A few dressed operators in place of all of T1 and T2: 9 electrons in 7 orbitals of SiCl at 2.12 Å

SiCl, with its nuclei 2.12 Å apart along z. We keep 9 electrons in 7 localized ROHF/cc-pVDZ orbitals of the doublet, and freeze the other 22. Filled in the mean field: 1 = s(Si), 2 = σ(Si–Cl), 3 = px(Cl), 4 = py(Cl). Half filled: 5 = px(Si). Empty: 6 = py(Si), 7 = σ*(Si–Cl).

H = Σ h_pq E_pq + ½ Σ (pq|rs)(E_pq E_rs − δ_qr E_ps), where E_pq = a_p†a_q + b_p†b_q, and a and b annihilate up and down electrons. Our bounds are for this finite model, defined by these rounded integrals, with h_pq = h_qp, (pq|rs) = (qp|rs) = (rs|pq) and all others zero. Repulsion integrals under 4 were replaced by their mean field. All energies are in millihartree.
h11 = −2661, h22 = −3913, h33 = −3350, h44 = −3341, h55 = −2404, h66 = −2462, h77 = −2692, h12 = −194, h17 = −294, h27 = 273, h35 = 90, h46 = 144
(11|11) = 429, (11|22) = 276, (11|33) = 209, (11|44) = 211, (11|55) = 364, (11|66) = 368, (11|77) = 338, (22|22) = 609, (22|33) = 456, (22|44) = 455, (22|55) = 284, (22|66) = 295, (22|77) = 401, (33|33) = 504, (33|44) = 445, (33|55) = 233, (33|66) = 235, (33|77) = 316, (44|44) = 493, (44|55) = 227, (44|66) = 246, (44|77) = 316, (55|55) = 355, (55|66) = 320, (55|77) = 310, (66|66) = 364, (66|77) = 318, (77|77) = 362
(12|12) = 10, (15|15) = 78, (16|16) = 78, (17|17) = 53, (23|23) = 48, (24|24) = 49, (25|25) = 5, (26|26) = 6, (27|27) = 76, (34|34) = 27, (35|35) = 19, (37|37) = 12, (46|46) = 26, (47|47) = 13, (56|56) = 20, (57|57) = 19, (67|67) = 21
(11|17) = −23, (11|27) = 55, (11|35) = 30, (11|46) = 34, (22|12) = 26, (22|17) = 67, (22|27) = −77, (22|35) = −18, (22|46) = −29, (33|12) = 9, (33|17) = 47, (33|27) = −88, (33|35) = −51, (33|46) = −53, (44|12) = 10, (44|17) = 47, (44|27) = −85, (44|35) = −41, (44|46) = −62, (55|12) = 8, (55|17) = 8, (55|27) = 38, (55|35) = 26, (55|46) = 23, (66|12) = 9, (66|17) = 11, (66|27) = 36, (66|35) = 20, (66|46) = 29, (77|12) = 14, (77|17) = 23, (77|35) = 5
(12|17) = 20, (12|27) = 9, (12|35) = 4, (12|46) = 4, (13|15) = 12, (13|57) = 4, (14|16) = 14, (14|67) = 5, (15|23) = 14, (15|25) = 4, (15|37) = 7, (15|57) = 13, (16|24) = 15, (16|26) = 4, (16|47) = 8, (16|67) = 15, (17|27) = −5, (23|37) = −14, (23|57) = 13, (24|47) = −14, (24|67) = 16, (25|37) = 5, (25|57) = 8, (26|47) = 6, (26|67) = 8, (27|35) = 27, (27|46) = 33, (34|36) = −6, (34|45) = −4, (34|56) = 4, (35|46) = 17, (45|56) = 4

Can we bound the energy E of the lowest doublet to within 0.3 with a few well-chosen sums of cubic operators? The variational 2-RDM (two-electron reduced density matrix) lower bound, or bootstrap, is a semidefinite program. Its unknowns are the one- and two-body moments (expectation values), and it minimizes ⟨H⟩ under conditions that the true state meets. The moments that it finds, the minimizer, need not be those of any state. They can be taken real, and averaged over spin rotations and the changes of orbitals' signs that leave H unchanged. For an open shell, averaging over rotations makes the program smaller but the bound weaker. We start with the sum rules ⟨N⟩ = 9, ⟨E_pq N⟩ = 9⟨E_pq⟩ and ⟨S²⟩ = ¾, and with ⟨O†O⟩ ≥ 0 for every O that removes two electrons (the P condition), adds two (Q) or moves one (G). The three-index conditions T1 and T2 are large, so we impose them only on a few chosen operators, such as eigenvectors of their matrices at the current minimizer. Each can give a separate inequality, or a row of a small matrix, which covers their combinations too. At each step we try further conditions, shortlist them by their results, and from that list keep the cheapest that meets the target, or else the cheapest that gains at least half as much as the best.

For orbital 1, say, α1 = a1†a1, β1 = b1†b1, α1′ = 1 − α1, n1 = E11, m1 = 2 − n1, q1 = n1 − 1, S1 is its spin, and z1, s1 and d1 project on zero, single and double occupation. A configuration lists the number of electrons in each orbital. The upper bound comes from a trial state, here the lowest doublet eigenvector, at −16870.451. Its main configurations, with their weights rounded down, are 2222100 96.3%, 0222120 1.7%, 2121111 0.33%, 0222102 0.28%, 2221110 0.26%, 2022102 0.26%. Numbers are computed in floating point unless they are called proved. Proved bounds are rounded outwards. Unproved energies and gains can be off by 1 in their last digit, as we round them so that they add up. Working uses the printed numbers, an expectation value given without working uses the unrounded moments, and a 0 may be a small number rounded.

Step 1. P, Q and G give −16876.060, which leaves a gap of 5.609. We show a few of the moments, rounded, in units of 10⁻⁴. We mostly pick ones that differ a lot from the trial state's, or that a test below depends on.
moment | meaning | trial state | minimizer
n6 | electrons in py(Si) | 461 | 1190
q5 | excess electrons in px(Si) | 32 | −478
s5 | px(Si) singly occupied | 9967 | 9425
z1 | s(Si) empty | 202 | 269
S1·S5 | spin correlation of s(Si) and px(Si) | −9 | 85
E71 | an electron from s(Si) to σ*(Si–Cl) | 277 | 226
E71² | a pair from s(Si) to σ*(Si–Cl) | −1066 | −1437
Against the trial state, the minimizer changes the terms of H that move no electrons by +7.28. Among the others, it saves most on moving an electron from s(Si) to σ*(Si–Cl) (−2.64), then a pair from s(Si) to σ*(Si–Cl) (−1.97), then an electron from σ(Si–Cl) to σ*(Si–Cl) (−1.55).

Erdahl's T1 condition is ⟨O†O + OO†⟩ ≥ 0 for any sum O of products of three annihilators. The three-body terms cancel. T2 is like T1, but for products of a creator followed by two annihilators.
We count one eigenvector for each spin multiplet, and mark the quartets with a star. T1's lowest eigenvalues are −164, −82, −79, −62, −59, −42, −35*, −33, −33. T2's lowest eigenvalues are −182, −135, −119, −102, −100, −80, −79, −77, −74. The lowest eigenvector of T2 begins 0.79 a1†a5b1 + 0.40 b1†b5b1 − 0.39 a1†b5a1 − 0.10 a1†a5b2 − 0.09 a2†a5b1. These terms carry 95% of its weight, and on their own give ⟨O†O + OO†⟩ = −108.

To find the numbered tests, we scan thousands of simple three-index inequalities at the minimizer, and pick a few that it breaks, favouring short ones with a large estimated gain.

(1) This tests the amplitude for moving an electron from s(Si) to σ*(Si–Cl) with the T2 operators u = b1†a1b5, v = b1†a5b7 and w = b7†a1b5, writing (u,v) for ⟨u†v + vu†⟩.
(u,u) = ⟨α1β1′β5 + α1′β1β5′⟩ = ⟨½ m1 − z1 − ⅔ S1·S5⟩ = ½(558) − 269 − ⅔(85) ≈ −47, which is already impossible
(v,v) = ⟨β1′α5β7 + β1α5′β7′⟩ = ⟨½ − ¼ m1 − ½ q5 − ¼ n7 + ¼ m1q5 + ¼ m1n7 + ¼ q5n7 + ⅓ S1·S5 − ⅓ S1·S7 − ⅓ S5·S7⟩ = 5000 − ¼(558) − ½(−478) − ¼(271) + ¼(52) + ¼(450) + ¼(103) + ⅓(85) − ⅓(3) − ⅓(−52) ≈ 5228
(w,w) = ⟨α1β5β7′ + α1′β5′β7⟩ = ⟨½ − ¼ m1 + ½ q5 − ¼ n7 − ¼ m1q5 + ¼ m1n7 − ¼ q5n7 − ⅓ S1·S5 + ⅓ S1·S7 − ⅓ S5·S7⟩ = 5000 − ¼(558) + ½(−478) − ¼(271) − ¼(52) + ¼(450) − ¼(103) − ⅓(85) + ⅓(3) − ⅓(−52) = 4617.5
(u,v) = ⟨a5†b7†b5a1⟩ = ⟨⅙ E71 + ⅙ E71q5 + ⅓ E51E75⟩ = ⅙(226) + ⅙(43) + ⅓(−935) ≈ −267
(u,w) = ⟨b7†b1α1′ − b7†b1β5⟩ = ⟨−⅙ E71 + ½ E71m1 − ⅙ E71q5 + ⅙ E51E75⟩ = −⅙(226) + ½(−23) − ⅙(43) + ⅙(−935) ≈ −212
(v,w) = 0
For O = 16u + v + w, (O,O) = 256(−47) + 5228 + 4617.5 + 32(−267) + 32(−212) + 2(0) = −17514.5, which is impossible. The trial state gives 7126. Mixing in 17514.5/24640.5 ≈ 71% of the trial state would repair it, so alone it can close at most that much of the gap.

T2′ extends T2 by letting each of its two squares add its own single annihilators, on any of the same orbitals, to O. Three sets in braces give the orbitals for each of O's three factors. Eigenvectors halfway to the trial state are taken at the mean of its moments and the minimizer's.
A condition's cost is its number of Lagrange multipliers: one for an equation or inequality, and r(r + 1)/2 for each spin block with r rows, which makes 3724 for P, Q and G. Its gain is the rise in the bound when we add it and solve again.
To search for good orbitals for a type of condition, we estimate the gains of many choices, solve with up to three of the most promising, and list the best. Other candidates may just take the orbitals of a numbered test. In all we solve with 12 conditions, and list 11.
condition | cost | gain
lowest T1 eigenvector | 1 | 0.143
(1) alone | 1 | 0.749
7 lowest T1 eigenvectors as separate inequalities | 7 | 1.400
7 lowest T2 eigenvectors as separate inequalities | 7 | 1.728
7 lowest T1 eigenvectors as one matrix | 22 | 1.544
7 lowest T1 eigenvectors halfway to the trial state as one matrix | 22 | 1.583
7 lowest T2 eigenvectors as one matrix | 28 | 2.019
7 lowest T2 eigenvectors halfway to the trial state as one matrix | 28 | 2.315
14 lowest T2 eigenvectors as one matrix | 105 | 2.316
T1 on {1}{2,6,7}{2,5,6,7} | 141 | 0.533
T2′ on the commutators [H, a_p] | 231 | 0.089
We keep the 7 lowest T2 eigenvectors as separate inequalities, and the gap falls to 3.881.

Step 2.
moment | meaning | trial state | minimizer
q5 | excess electrons in px(Si) | 32 | −608
s5 | px(Si) singly occupied | 9967 | 9347
m1q5 | holes in s(Si) times excess electrons in px(Si) | 5 | 185
E72 | an electron from σ(Si–Cl) to σ*(Si–Cl) | −62 | −42
E51² | a pair from s(Si) to px(Si) | 0 | −233

T1's lowest eigenvalues are −101, −92, −45, −36, −27, −26, −26, −22, −17. T2's lowest eigenvalues are −64, −57, −55, −49, −48, −42, −41, −40*, −40. The lowest eigenvector of T1 begins 0.69 a6b5b1 − 0.68 b6a5b1 − 0.13 a6b5b2 + 0.09 b6b5a2 − 0.09 a6b3b1. These terms carry 97% of its weight, and on their own give ⟨O†O + OO†⟩ = −69.

(2) This tests the amplitude for moving a pair from px(Si) to py(Si) with the T1 operators u = a1a5b5 and v = a1a6b6.
(u,u) = ⟨α1α5β5 + α1′α5′β5′⟩ = ⟨½ + ½ q5 − ½ s5 − ½ m1q5⟩ = 5000 + ½(−608) − ½(9347) − ½(185) = −70, which is already impossible
(v,v) = ⟨α1α6β6 + α1′α6′β6′⟩ = ⟨½ m1 + d6 − ½ m1n6⟩ = ½(488) + 247 − ½(806) = 88
(u,v) = ⟨a6†b6†b5a5⟩ = ⟨½ E65²⟩ = ½(95) = 47.5
For O = 3u − v, (O,O) = 9(−70) + 88 − 6(47.5) = −827, which is impossible. The trial state gives 315. So alone it can close at most 827/1142 ≈ 72% of the gap.

We solve with 11 conditions, and list 10.
condition | cost | gain
(2) alone | 1 | 0.118
7 lowest T1 eigenvectors as separate inequalities | 7 | 0.610
7 lowest T2 eigenvectors as separate inequalities | 7 | 0.698
7 lowest T1 eigenvectors as one matrix | 28 | 0.835
7 lowest T1 eigenvectors halfway to the trial state as one matrix | 28 | 0.849
7 lowest T2 eigenvectors as one matrix | 28 | 1.022
7 lowest T2 eigenvectors halfway to the trial state as one matrix | 28 | 1.116
14 lowest T1 eigenvectors as one matrix | 81 | 0.916
T2 on {1,2,7}†{1}{2,7} | 99 | 0.184
7 lowest T2 eigenvectors in one matrix with those kept | 105 | 1.174
We keep the 7 lowest T2 eigenvectors as separate inequalities, and the gap falls to 3.183.

Step 3.
moment | meaning | trial state | minimizer
q5 | excess electrons in px(Si) | 32 | −831
s5 | px(Si) singly occupied | 9967 | 8877
q5n6 | excess electrons in px(Si) times electrons in py(Si) | 12 | −912
S5·S6 | spin correlation of px(Si) and py(Si) | 9 | 122
E51² | a pair from s(Si) to px(Si) | 0 | −336

T1's lowest eigenvalues are −109, −40, −34, −28, −26, −22, −19, −15, −12. T2's lowest eigenvalues are −51, −48, −46, −42, −34, −33, −28, −27, −26. The lowest eigenvector of T1 begins 0.71 b6a5b1 − 0.68 a6b5b1 + 0.09 b7b6a3 + 0.08 b7b5a4 − 0.06 b6a5b2. These terms carry 98% of its weight, and on their own give ⟨O†O + OO†⟩ = −92.

(3) This tests the spins and occupations of s(Si), px(Si) and py(Si) with the T1 operators u = a1a5b6 and v = a1b5a6.
(u,u) = ⟨α1α5β6 + α1′α5′β6′⟩ = ⟨¼ m1 + ¼ n6 − ¼ m1q5 − ¼ m1n6 + ¼ q5n6 + ⅓ S1·S5 − ⅓ S1·S6 − ⅓ S5·S6⟩ = ¼(484) + ¼(1454) − ¼(125) − ¼(774) + ¼(−912) + ⅓(−6) − ⅓(−5) − ⅓(122) = −9.25, which is already impossible
(v,v) = ⟨α1β5α6 + α1′β5′α6′⟩ = ⟨¼ m1 + ¼ n6 − ¼ m1q5 − ¼ m1n6 + ¼ q5n6 − ⅓ S1·S5 + ⅓ S1·S6 − ⅓ S5·S6⟩ = ¼(484) + ¼(1454) − ¼(125) − ¼(774) + ¼(−912) − ⅓(−6) + ⅓(−5) − ⅓(122) ≈ −8.6, which is already impossible
(u,v) = ⟨−a5†b6†b5a6⟩ = ⟨⅔ S5·S6⟩ = ⅔(122) ≈ 81
For O = u − v, (O,O) = −9.25 + (−8.6) − 2(81) ≈ −180, which is impossible. The trial state gives 79. So alone it can close at most 180/259 ≈ 69% of the gap.

condition | cost | gain
lowest T2 eigenvector | 1 | 0.025
(3) alone | 1 | 0.167
7 lowest T1 eigenvectors as separate inequalities | 7 | 0.467
7 lowest T2 eigenvectors as separate inequalities | 7 | 0.433
T1 on {1}{5}{4,6} | 13 | 0.214
7 lowest T1 eigenvectors halfway to the trial state as one matrix | 22 | 0.457
7 lowest T1 eigenvectors as one matrix | 28 | 0.471
7 lowest T2 eigenvectors as one matrix | 28 | 0.480
14 lowest T1 eigenvectors as one matrix | 92 | 0.510
7 lowest T2 eigenvectors in one matrix with those kept | 231 | 0.925
We keep the 7 lowest T1 eigenvectors as separate inequalities, and the gap falls to 2.716.

Step 4. The unit is now 10⁻⁵.
moment | meaning | trial state | minimizer
d7 | σ*(Si–Cl) doubly occupied | 645 | 905
q5 | excess electrons in px(Si) | 322 | −5475
s5 | px(Si) singly occupied | 99675 | 93894
z1 | s(Si) empty | 2019 | 2159
E51² | a pair from s(Si) to px(Si) | −4 | −1974
Against the trial state, the minimizer changes the terms of H that move no electrons by +3.70. Among the others, it saves most on moving a pair from s(Si) to px(Si) (−1.54), then an electron from s(Si) to σ*(Si–Cl) (−1.01), then a pair from σ(Si–Cl) to σ*(Si–Cl) (−0.78).

T1's lowest eigenvalues are −291, −289, −211, −166, −147, −138, −137, −105, −72. T2's lowest eigenvalues are −373, −361, −354, −263, −257, −211, −201, −190, −182*. The lowest eigenvector of T2 begins 0.52 a7†b6a6 + 0.38 a7†b5a5 + 0.29 a2†b6a4 + 0.25 a7†b7a1 − 0.25 a7†a7b1. These terms carry 62% of its weight, and on their own give ⟨O†O + OO†⟩ = 550, so the small terms are what makes it negative.

(4) This tests the amplitude for moving an electron from s(Si) to σ(Si–Cl) with the T2 operators u = b1†a1a2, v = b7†a1a7 and w = b7†a2a7.
(u,u) = ⟨α1β1′α2 + α1′β1α2′⟩ = ⟨½ m1 − z1 + ⅔ S1·S2⟩ = ½(4482) − 2159 + ⅔(−85) ≈ 25.3
(v,v) = ⟨α1α7β7′ + α1′α7′β7⟩ = ⟨½ n7 − d7 + ⅔ S1·S7⟩ = ½(2322) − 905 + ⅔(−15) = 246
(w,w) = ⟨α2α7β7′ + α2′α7′β7⟩ = ⟨½ n7 − d7 + ⅔ S2·S7⟩ = ½(2322) − 905 + ⅔(−306) = 52
(u,v) = ⟨−a2†b7†b1a7⟩ = ⟨−⅙ E21n7 − ⅓ E71E27⟩ = −⅙(712) − ⅓(−655) ≈ 100
(u,w) = ⟨a1†b7†b1a7⟩ = ⟨−⅔ S1·S7⟩ = −⅔(−15) = 10
(v,w) = ⟨a2†a1α7 − a2†a1β7⟩ = ⟨−⅙ E21n7 − ⅓ E71E27⟩ = −⅙(712) − ⅓(−655) ≈ 100
For O = 2u − v + w, (O,O) = 4(25.3) + 246 + 52 − 4(100) + 4(10) − 2(100) ≈ −161, which is impossible. The trial state gives 465.

We solve with 12 conditions, and list 10.
condition | cost | gain
lowest T2 eigenvector | 1 | 0.084
(4) with any coefficients | 6 | 0.005
7 lowest T1 eigenvectors as separate inequalities | 7 | 0.065
7 lowest T2 eigenvectors as separate inequalities | 7 | 0.352
7 lowest T1 eigenvectors as one matrix | 28 | 0.104
7 lowest T2 eigenvectors as one matrix | 28 | 0.430
13 lowest T1 eigenvectors as one matrix | 91 | 0.144
T2 on {1,2,7}†{5}{2,7} | 99 | 0.042
7 lowest T1 eigenvectors in one matrix with those kept | 105 | 0.132
7 lowest T2 eigenvectors in one matrix with those kept | 231 | 0.732
We keep the 7 lowest T2 eigenvectors as one matrix, and the gap falls to 2.286.

Step 5. The unit is now 10⁻⁴.
moment | meaning | trial state | minimizer
q5 | excess electrons in px(Si) | 32 | −623
s5 | px(Si) singly occupied | 9967 | 9341
z1 | s(Si) empty | 202 | 214
E51² | a pair from s(Si) to px(Si) | 0 | −207
E51E75 | electrons from s(Si) to px(Si) and from px(Si) to σ*(Si–Cl) | −500 | −721

T1's lowest eigenvalues are −27, −19, −18, −17, −12, −11, −9.3, −9.1, −4.1. T2's lowest eigenvalues are −36, −29, −24, −24, −20, −20*, −18, −17*, −15. The lowest eigenvector of T2 begins 0.59 a7†b5a5 + 0.23 a7†b6a6 + 0.22 a7†b7a2 − 0.21 a2†a5b3 + 0.20 a7†a7b1. These terms carry 53% of its weight, and on their own give ⟨O†O + OO†⟩ = 20.

(5) This tests the amplitude for moving an electron from s(Si) to σ*(Si–Cl) with the T2 operators u = b1†a1a7 and v = b5†a1a5.
(u,u) = ⟨α1β1′α7 + α1′β1α7′⟩ = ⟨½ m1 − z1 + ⅔ S1·S7⟩ = ½(446) − 214 + ⅔(−9) = 3
(v,v) = ⟨α1α5β5′ + α1′α5′β5⟩ = ⟨½ s5 + ⅔ S1·S5⟩ = ½(9341) + ⅔(−16) ≈ 4660
(u,v) = ⟨−a7†b5†b1a5⟩ = ⟨−⅙ E71 − ⅙ E71q5 − ⅓ E51E75⟩ = −⅙(304) − ⅙(−16) − ⅓(−721) ≈ 192
For O = 20u − v, (O,O) = 400(3) + 4660 − 40(192) = −1820, which is impossible. The trial state gives 5446.

We solve with 12 conditions, and list 10.
condition | cost | gain
lowest T1 eigenvector | 1 | 0.028
(5) with any coefficients | 3 | 0.009
7 lowest T1 eigenvectors as separate inequalities | 7 | 0.055
7 lowest T2 eigenvectors as separate inequalities | 7 | 0.203
7 lowest T2 eigenvectors as one matrix | 22 | 0.237
7 lowest T1 eigenvectors as one matrix | 28 | 0.059
14 lowest T2 eigenvectors as one matrix | 81 | 0.388
T2 on {1,2,7}†{5}{1,7} | 99 | 0.045
7 lowest T1 eigenvectors in one matrix with those kept | 105 | 0.074
7 lowest T2 eigenvectors in one matrix with those kept | 379 | 0.511
We keep the 14 lowest T2 eigenvectors as one matrix, and the gap falls to 1.898.

Step 6.
moment | meaning | trial state | minimizer
d7 | σ*(Si–Cl) doubly occupied | 64 | 91
q5 | excess electrons in px(Si) | 32 | −514
s5 | px(Si) singly occupied | 9967 | 9467
z1 | s(Si) empty | 202 | 211
E51² | a pair from s(Si) to px(Si) | 0 | −175

T1's lowest eigenvalues are −23, −15, −13, −11, −10, −8.8, −7.3, −4.6, −2.8. T2's lowest eigenvalues are −22, −20, −18, −16, −14*, −14, −13, −12, −12. The lowest eigenvector of T1 begins 0.72 b5a5b1 − 0.55 b5a5b2 + 0.24 b7b5a3 − 0.23 b7a5b3 + 0.13 b7b2a1. These terms carry 95% of its weight, and on their own give ⟨O†O + OO†⟩ = −11.

(6) This tests the amplitude for moving an electron from s(Si) to σ(Si–Cl) with the T2 operators u = b1†a1a2, v = b7†a1a7 and w = b1†a2a7.
(u,u) = ⟨α1β1′α2 + α1′β1α2′⟩ = ⟨½ m1 − z1 + ⅔ S1·S2⟩ = ½(440) − 211 + ⅔(−10) ≈ 2.3
(v,v) = ⟨α1α7β7′ + α1′α7′β7⟩ = ⟨½ n7 − d7 + ⅔ S1·S7⟩ = ½(230) − 91 + ⅔(−4) ≈ 21.3
(w,w) = ⟨β1′α2α7 + β1α2′α7′⟩ = ⟨½ m2 − ¼ m1m2 + ¼ m1n7 − ¼ m2n7 + ⅓ S1·S2 + ⅓ S1·S7 + ⅓ S2·S7⟩ = ½(125) − ¼(25) + ¼(199) − ¼(201) + ⅓(−10) + ⅓(−4) + ⅓(−29) ≈ 41
(u,v) = ⟨−a2†b7†b1a7⟩ = ⟨−⅙ E21n7 − ⅓ E71E27⟩ = −⅙(79) − ⅓(−74) = 11.5
(u,w) = ⟨−a7†a1β1′ + a7†a1α2′⟩ = ⟨−½ E71m1 + ⅙ E71m2 + ⅙ E72E21⟩ = −½(−21) + ⅙(5) + ⅙(1) = 11.5
(v,w) = ⟨−a2†b7†b1a1⟩ = ⟨−½ E21E71⟩ = −½(−10) = 5
For O = 5u − 2v − w, (O,O) = 25(2.3) + 4(21.3) + 41 − 20(11.5) − 10(11.5) + 4(5) ≈ −141, which is impossible. The trial state gives 190.

condition | cost | gain
lowest T1 eigenvector | 1 | 0.036
lowest T2 eigenvector | 1 | 0.073
(6) with any coefficients | 6 | 0.024
7 lowest T1 eigenvectors as separate inequalities | 7 | 0.083
7 lowest T2 eigenvectors as separate inequalities | 7 | 0.160
7 lowest T2 eigenvectors as one matrix | 22 | 0.174
7 lowest T1 eigenvectors as one matrix | 28 | 0.112
T1 on {5}{5,7}{1,2,3,5} | 61 | 0.015
7 lowest T1 eigenvectors in one matrix with those kept | 105 | 0.143
7 lowest T2 eigenvectors in one matrix with those kept | 786 | 0.438
We keep the 7 lowest T2 eigenvectors in one matrix with those kept, and the gap falls to 1.460.

We stop here, at our limit of six steps.

These six additions cost 916, and fall short of the target. Leaving out each addition in turn would lose 0.000, 0.000, 0.234, 0.000, 0.000 and 0.438. For comparison, P, Q and G would leave 2.755 with all of T1 at a cost of 6958, or 0.273 with all of T2′ at a cost of 74781.

For the member of the multiplet with Sz = S, which S₊ annihilates, instead of the average over rotations, P, Q and G alone would cost 10675 and leave an energy gap of 2.460.

For the conditions that we kept, the Lagrange multipliers write H as a constant plus terms with nonnegative expectation values (a sum-of-squares certificate, too long to print). Rounding them and the trial state, checking in exact arithmetic and rounding the result outwards proves −16871.912 ≤ E ≤ −16870.450.
Evaluating the certificate in the trial state shows where the remaining gap is, rounded so as to add up: 0.490 in Q, 0.250 in G, 0.133 in step 3's addition, 0.019 in step 5's addition and 0.568 in step 6's addition. The other conditions have under 0.001 each.